Symmetry sectors of hard-core bosons on a square pyramid

The bonds ⟨ij⟩ are 1–2, 1–4, 1–5, 2–3, 2–5, 3–4, 3–5, 4–5. N bosons, at most one to a site, have H = Σ [V nᵢnⱼ + t(bᵢ†bⱼ + bⱼ†bᵢ)]. Enclose the lowest eigenvalue E₀, and find its symmetry, for
  (a) N = 3; t = 1 on 1–2, 1–4, 2–3, 3–4 and 3 elsewhere; V = 8 on 1–2, 1–4, 2–3, 3–4 and 3 elsewhere
  (b) N = 3; t = 2 on 1–2, 1–4, 2–3, 3–4 and 3 elsewhere; V = −2 on 1–2, 1–4, 2–3, 3–4 and 3 elsewhere
  (c) N = 3; t = 1; V = −4 on 1–2, 1–4, 2–3, 3–4 and 4 elsewhere
  (d) N = 3; t = 1; V = 8

Bounds are rounded outwards (lower ones down, upper ones up), and the distance from E₀ to the levels of any other sector is rounded down.

(a) Split the 10 states by their signs under the site swap (1 2)(3 4) and the site swap (1 3)(2 4). In a sector, the amplitudes of a few configurations fix the rest, and each row below gives Hψ at one of them.

Sector (+ +), on 11100, 11001, 10101, 10011: [[18, 3, 3, 3], [6, 14, 2, 0], [6, 2, 6, 2], [6, 0, 2, 14]]. Its characteristic polynomial is x⁴ − 52x³ + 914x² − 6392x + 14616 = (x − 14)(x³ − 38x² + 382x − 1044). At x = 4.53 − u, x³ − 38x² + 382x − 1044 is −(u³ + 24.41u² + 99.2827u + 0.374…), which has no zero for u ≥ 0, and at x = 4.54 it has the other sign, about 0.62. The factor x − 14 vanishes at 14. So the lowest root lies between 4.53 and 4.54.

Sector (+ −), on 11100, 11001: [[16, 3], [6, 14]]. Each diagonal entry, less the sizes of the rest of its row, gives the start of a Gershgorin disc: 13, 8. So no level is below 8.

Sector (− +), on 11100, 10101: [[14, 3], [6, 6]]. Its polynomial is x² − 20x + 66. The lowest root is 10 − √34 ≈ 4.1690.

Sector (− −), on 11100, 10011: [[16, −3], [−6, 14]]. Gershgorin's discs start at 13, 8. So no level is below 8.

So E₀ = 10 − √34 ≈ 4.1690, in sector (− +). Every level of the other sectors is at least 0.36 higher. A bound from the fully symmetric sector alone would have been false.

(b) Split the 10 states by their signs under the site swap (1 2)(3 4) and the site swap (1 3)(2 4).

Sector (+ +), on 11100, 11001, 10101, 10011: [[0, 3, 3, 3], [6, 4, 4, 0], [6, 4, 6, 4], [6, 0, 4, 4]]. Gershgorin's discs start at −9, −6, −8, −6. So no level is below −9.

Sector (+ −), on 11100, 11001: [[−4, 3], [6, 4]]. Gershgorin's discs start at −7, −2. So no level is below −7.

Sector (− +), on 11100, 10101: [[−8, 3], [6, 6]]. Its polynomial is x² + 2x − 66. The lowest root is −1 − √67 ≈ −9.1854.

Sector (− −), on 11100, 10011: [[−4, −3], [−6, 4]]. Gershgorin's discs start at −7, −2. So no level is below −7.

So E₀ = −1 − √67 ≈ −9.1854, in sector (− +). Every level of the other sectors is at least 0.18 higher. A bound from the fully symmetric sector alone would have been false.

(c) Split the 10 states by their signs under the site swap (1 2)(3 4) and the site swap (1 3)(2 4).

Sector (+ +), on 11100, 11001, 10101, 10011: [[−6, 1, 1, 1], [2, 4, 2, 0], [2, 2, 8, 2], [2, 0, 2, 4]]. Gershgorin's discs start at −9, 0, 2, 0. So no level is below −9.

Sector (+ −), on 11100, 11001: [[−8, 1], [2, 4]]. Gershgorin's discs start at −9, 2. So no level is below −9.

Sector (− +), on 11100, 10101: [[−10, 1], [2, 8]]. Its polynomial is x² + 2x − 82. The lowest root is −1 − √83 ≈ −10.1104.

Sector (− −), on 11100, 10011: [[−8, −1], [−2, 4]]. Gershgorin's discs start at −9, 2. So no level is below −9.

So E₀ = −1 − √83 ≈ −10.1104, in sector (− +). Every level of the other sectors is at least 1.11 higher. A bound from the fully symmetric sector alone would have been false.

(d) Split the 10 states by their signs under the site swap (1 2)(3 4) and the site swap (1 3)(2 4).

Sector (+ +), on 11100, 11001, 10101, 10011: [[18, 1, 1, 1], [2, 24, 2, 0], [2, 2, 16, 2], [2, 0, 2, 24]]. Its polynomial is x⁴ − 82x³ + 2482x² − 32832x + 160128 = (x − 24)(x³ − 58x² + 1090x − 6672). At x = 14.8 − u, x³ − 58x² + 1090x − 6672 is −(u³ + 13.6u² + 30.32u + 2.528), and at x = 14.9 it is 0.369. The factor x − 24 vanishes at 24. So the lowest root lies between 14.8 and 14.9.

Sector (+ −), on 11100, 11001: [[16, 1], [2, 24]]. Gershgorin's discs start at 15, 22. So no level is below 15.

Sector (− +), on 11100, 10101: [[14, 1], [2, 16]]. Its polynomial is x² − 30x + 222. The lowest root is 15 − √3 ≈ 13.2679.

Sector (− −), on 11100, 10011: [[16, −1], [−2, 24]]. Gershgorin's discs start at 15, 22. So no level is below 15.

So E₀ = 15 − √3 ≈ 13.2679, in sector (− +). Every level of the other sectors is at least 1.53 higher. A bound from the fully symmetric sector alone would have been false.